Bounds from concavity in the t–J–V model on the chain at n = 2/3

Spin-½ electrons move on an infinite one-dimensional lattice, and the operators c are projected so that no site is doubly occupied. The bonds are j–(j+1). Each site has two bonds.

  H = Σ_bonds [−t T_ij + V n_i n_j + J(S_i·S_j − (1/4) n_i n_j)],

with T_ij = Σ_σ (c†_iσ c_jσ + h.c.), n_i = n_i↑ + n_i↓ and S_i the spin at i. Here t = 1, V = 3 and J = 0.3. There are n = 2/3 electrons per site, and e is the ground-state energy per site. What do energy bounds at other values of J prove about w = ⟨∂H/∂J⟩ per site, in any ground state at J = 0.3?

Bounds on e and w are rounded outwards (lower ones down, upper ones up). Gaps come from the printed numbers.

Here w = ⟨S_i·S_j⟩ − 0.25⟨n_i n_j⟩, averaged over equivalent terms. The ground state at J = 0.3 is a trial state at any other J, so e(J) ≤ e(0.3) + (J − 0.3)w. A lower bound at a larger J therefore limits w from below, and one at a smaller J from above.

Lower bounds come from Anderson's argument. In a symmetry-averaged state equivalent terms have equal means, so one cell of H − μ Σ n_i has the same mean as any cluster operator h with the same total coefficient for each type of term. That mean is at least the lowest level of h over all particle numbers. The coefficients are optimized on the sites 0 1 2 3 4, and then on 0 1 2 3 4 5 6 7 8 9, there with T_ij and S_i·S_j allowed on further pairs, in 16 s a point. Upper bounds are from matrix-product states of bond dimension up to 56. The gap between the two is given relative to the energy that the upper bound gains over uncorrelated sites, filled at random.

At J = 0.3, with sites numbered from 1 as listed, the coefficients on five sites, at μ = 6.08, round to
  h = −0.31(T_12 + T_45)/2 − 0.69(T_23 + T_34)/2 + 0.09(S_1·S_2 + S_4·S_5)/2 + 0.21(S_2·S_3 + S_3·S_4)/2 + 1.165(n_1 n_2 + n_4 n_5)/2 + 1.76(n_2 n_3 + n_3 n_4)/2 − 1.18(n_1 + n_5)/2 − 3.04(n_2 + n_4)/2 − 1.86 n_3.
With 0, 1, 2, … electrons the lowest levels are about 0.00, −2.21, −3.40, −3.661, −3.661, −3.30. The proved minimum gives e ≥ −3.6612 + 6.08 × 2/3 ≥ 0.3921. Keeping more decimals of the minimum gives 0.3922.

At J = 0.6, the coefficients on five sites, at μ = 5.66, round to
  h = −0.31(T_12 + T_45)/2 − 0.69(T_23 + T_34)/2 + 0.19(S_1·S_2 + S_4·S_5)/2 + 0.41(S_2·S_3 + S_3·S_4)/2 + 1.1(n_1 n_2 + n_4 n_5)/2 + 1.75(n_2 n_3 + n_3 n_4)/2 − 1.07(n_1 + n_5)/2 − 2.83(n_2 + n_4)/2 − 1.76 n_3.
The levels are about 0.00, −2.11, −3.22, −3.462, −3.461, −3.09. The proved minimum gives e ≥ −3.4625 + 5.66 × 2/3 ≥ 0.3108. A separate certificate, not shown, has less rounded coefficients, and its own minimum over all particle numbers gives 0.3112.

The table's other lower bounds, including all those on 10 sites, come from separate certificates that are not shown. Unless stated otherwise, what follows uses the better lower bound in each row.
J | lower bound, 5 sites | lower bound, 10 sites | upper bound | uncorrelated sites | gap
0 | 0.4708 | 0.4990 | – | – | –
0.075 | 0.4515 | 0.4806 | – | – | –
0.15 | 0.4318 | 0.4621 | 0.4747 | 1.3167 | 1.5%
0.225 | 0.4121 | 0.4433 | – | – | –
0.3 | 0.3922 | 0.4243 | 0.4377 | 1.3000 | 1.6%
0.45 | 0.3519 | 0.3859 | – | – | –
0.6 | 0.3112 | 0.3469 | 0.3618 | 1.2667 | 1.6%
0.9 | 0.2285 | 0.2675 | – | – | –
1.2 | 0.1444 | 0.1863 | – | – | –

The chords from J = 0.3 are:
  to 0: w ≤ (0.4377 − 0.4990)/0.3 ≤ −0.204
  to 0.075: w ≤ (0.4377 − 0.4806)/0.225 ≤ −0.190
  to 0.15: w ≤ (0.4377 − 0.4621)/0.15 ≤ −0.162
  to 0.225: w ≤ (0.4377 − 0.4433)/0.075 ≤ −0.074
  to 0.45: w ≥ (0.3859 − 0.4377)/0.15 ≥ −0.346
  to 0.6: w ≥ (0.3469 − 0.4377)/0.3 ≥ −0.303
  to 0.9: w ≥ (0.2675 − 0.4377)/0.6 ≥ −0.284
  to 1.2: w ≥ (0.1863 − 0.4377)/0.9 ≥ −0.280
So −0.280 ≤ w ≤ −0.204, from J = 1.2 and 0. The trial state has −0.249 (uncertified). With five sites the range is −0.326 to −0.110. The short chord to 0.45 is not the best, and over so small a step the gap 0.0134 amounts to 0.089 in w.

At J = 0.15 the best chords go to 1.2 and 0: w ≥ (0.1863 − 0.4747)/1.05 ≥ −0.275 and w ≤ (0.4747 − 0.4990)/0.15 ≤ −0.162, against −0.244 in the trial state.
At J = 0.6 the best chords go to 1.2 and 0: w ≥ (0.1863 − 0.3618)/0.6 ≥ −0.293 and w ≤ (0.3618 − 0.4990)/0.6 ≤ −0.228, against −0.257 in the trial state.
These two ranges overlap, so they do not prove that w changes at all. Concavity also fills in the table: e(0.375) is at least the average of 0.4243 and 0.3859, so at least 0.4051, and at most 0.4377 + 0.075 × (−0.204) ≤ 0.4224.